Exactly solvable pieces for the spin-5/2 Heisenberg model on a four-coordinated tetragonal net, J = (−1, 1/2, 1/4)

Spins 5/2 sit on an infinite four-coordinated tetragonal net. Its 3D cell has eight sites (A1 to A8), and A6(0,−1,1) is A6 shifted by (0,−1,1) cells. Each cell's 16 bonds form three symmetry classes:
class 1, J₁ = −1: A1–A2, A1–A3, A2–A5, A3–A5, A4–A6, A4–A7, A6–A8, A7–A8 (making squares)
class 2, J₂ = 1/2: A1–A4, A2–A6(0,−1,1), A3–A7(−1,0,1), A5–A8(−1,−1,0) (making dimers)
class 3, J₃ = 1/4: A1–A5(1,0,0), A2–A3(0,−1,0), A4–A8(0,−1,0), A6–A7(−1,0,0) (making dimers)
H = Σ J Sᵢ·Sⱼ counts each bond once, with ħ = 1. Bound the ground-state energy per site, e.

Decimal bounds are rounded outwards (lower ones down, upper ones up). Gaps and percentages come from the printed numbers.

Let cₖ be the mean of ⟨S·S⟩ over class k. The classes have 1, 1/2 and 1/2 bonds per site, so e = −c₁ + (1/4)c₂ + (1/8)c₃. An operator inequality on a small piece, averaged over its symmetry copies, constrains c₁, c₂ and c₃ in any state. Minimizing e under such constraints gives a lower bound. A piece's sites are numbered as listed, and a sum of spins shares its letter with its quantum number.

Single bonds allow −35/4 ≤ c₁, c₂, c₃ ≤ 25/4, so e ≥ −305/32, with the optimum c = (25/4, −35/4, −35/4).

Stars.
(a) On the two-arm star {A1, A4, A5(1,0,0)}, K = S₂+S₃ and T = S₁+K give S₁·K = (1/2)T(T+1) − (1/2)K(K+1) − 35/8, with minimum −15 at (K, T) = (5, 5/2) (next −25/2 at (4, 3/2), then −23/2 at (5, 7/2)). Its bonds 1–2 (class 2) and 1–3 (class 3) give c₂ + c₃ ≥ −15, which the last optimum's −35/2 violates.
By c₁ ≤ 25/4, c₂ ≥ −35/4 and (a), e = (−c₁) + (1/8)c₂ + (1/8)(c₂ + c₃) ≥ −25/4 − 35/32 − 15/8 = −295/32, now at c = (25/4, −35/4, −25/4).

Complete multipartite pieces.
(b) On the square {A1, A8(0,−1,0), A4, A5(1,0,0)} (opposite corners first), K = S₁+S₂, L = S₃+S₄ and T = K+L give K·L = (1/2)T(T+1) − (1/2)L(L+1) − (1/2)K(K+1), with minimum −30 at (K, L, T) = (5, 5, 0) (next −29 at (5, 5, 1)). Its bonds 1–3, 2–4 (class 2) and 1–4, 2–3 (class 3) give 2c₂ + 2c₃ ≥ −30, which the last optimum's −30 just meets.
They gain nothing, as c = (25/4, −35/4, −25/4) still satisfies both inequalities kept for these pieces. The other is 4c₁ ≥ −30, from equal weights on the square {A1, A5, A2, A3} (opposite corners first).

Trial states give upper bounds.
Put A4, A6, A7 and A8 down and A1, A2, A3 and A5 up, reversing with each step along the first, second or third axis. Then 0 of 8, 4 of 4 and 4 of 4 bonds are antiparallel, so c = (25/4, −25/4, −25/4) and e ≤ −275/32 = −8.59375.
On each antiparallel bond, with i up and j down, now apply exp(−2iθ SˣᵢSʸⱼ), and write s = sin θ, u = cos θ. These gates commute, and a partner of spin S shortens a site's mean spin by u^(2S). Summing 2S over a site's partners gives m = 10. With g = uᵐ⁻¹, a gated bond's ⟨S·S⟩ is multiplied by gᵢgⱼ + s(gᵢ + gⱼ), and any other's by u^(2S) for each partner that its ends don't share:
  c₁ = (25/4)u²⁰
  c₂ = −(25/4)u¹⁸ − (25/2)su⁹
  c₃ = −(25/4)u¹⁸ − (25/2)su⁹
At s = 0.03, c ≈ (6.1940, −6.5730, −6.5730) and e ≤ −8.6588.
Or isolate the squares {A1, A5, A2, A3} and {A4, A8, A6, A7}, repeated in every cell. Rotation-averaged ground states make all other bonds vanish. On {A1, A5, A2, A3}, K = S₁+S₂, L = S₃+S₄ and T = K+L give −K·L = −(1/2)T(T+1) + (1/2)L(L+1) + (1/2)K(K+1), with minimum −25 at (K, L, T) = (5, 5, 10). So e ≤ (−2 × 25)/8 = −25/4 = −6.25.

Each row keeps the pieces above it, except in the last column. Gaps run from the exact fractions above to the −8.6588 of the gated state, relative to its magnitude.
pieces added | inequalities kept for these pieces (the strongest for each left side) | e ≥ | gap | e ≥ from these and single bonds
single bonds | 6 | −9.5313 | 10% | −9.5313
stars | 8 | −9.2188 | 6.5% | −9.2188
complete multipartite pieces | 2 | −9.2188 | 6.5% | −9.2188
The last column also rests on:
  for complete multipartite pieces, e = (−c₁) + (1/8)c₂ + (1/16)(2c₂ + 2c₃) ≥ −25/4 − 35/32 − 15/8 = −295/32
Of the inequalities kept in all rows together, seven aren't printed above, as no bound in the table needs them.

So −9.2188 ≤ e ≤ −8.6588. The gated state leaves slack 0.0560 in c₁ ≤ 25/4, 2.1770 in c₂ ≥ −35/4 and 1.8540 in (a). Multiplied by 1, 1/8 and 1/8, that is 10%, 49% and 41% of the gap of 0.5600. With e ≤ −8.6588, single bonds and the lettered inequalities force c₁ ≥ 5.690; c₂ ≤ −5.260; c₃ ≤ −1.770.

Varying J₃ alone needs no new inequality. The bound is then a broken line:
J₃ | optimal c | e ≥
0 to 1/2 | (25/4, −35/4, −25/4) | −135/16 − (25/8)J₃
1/2 to 2 | (25/4, −25/4, −35/4) | −125/16 − (35/8)J₃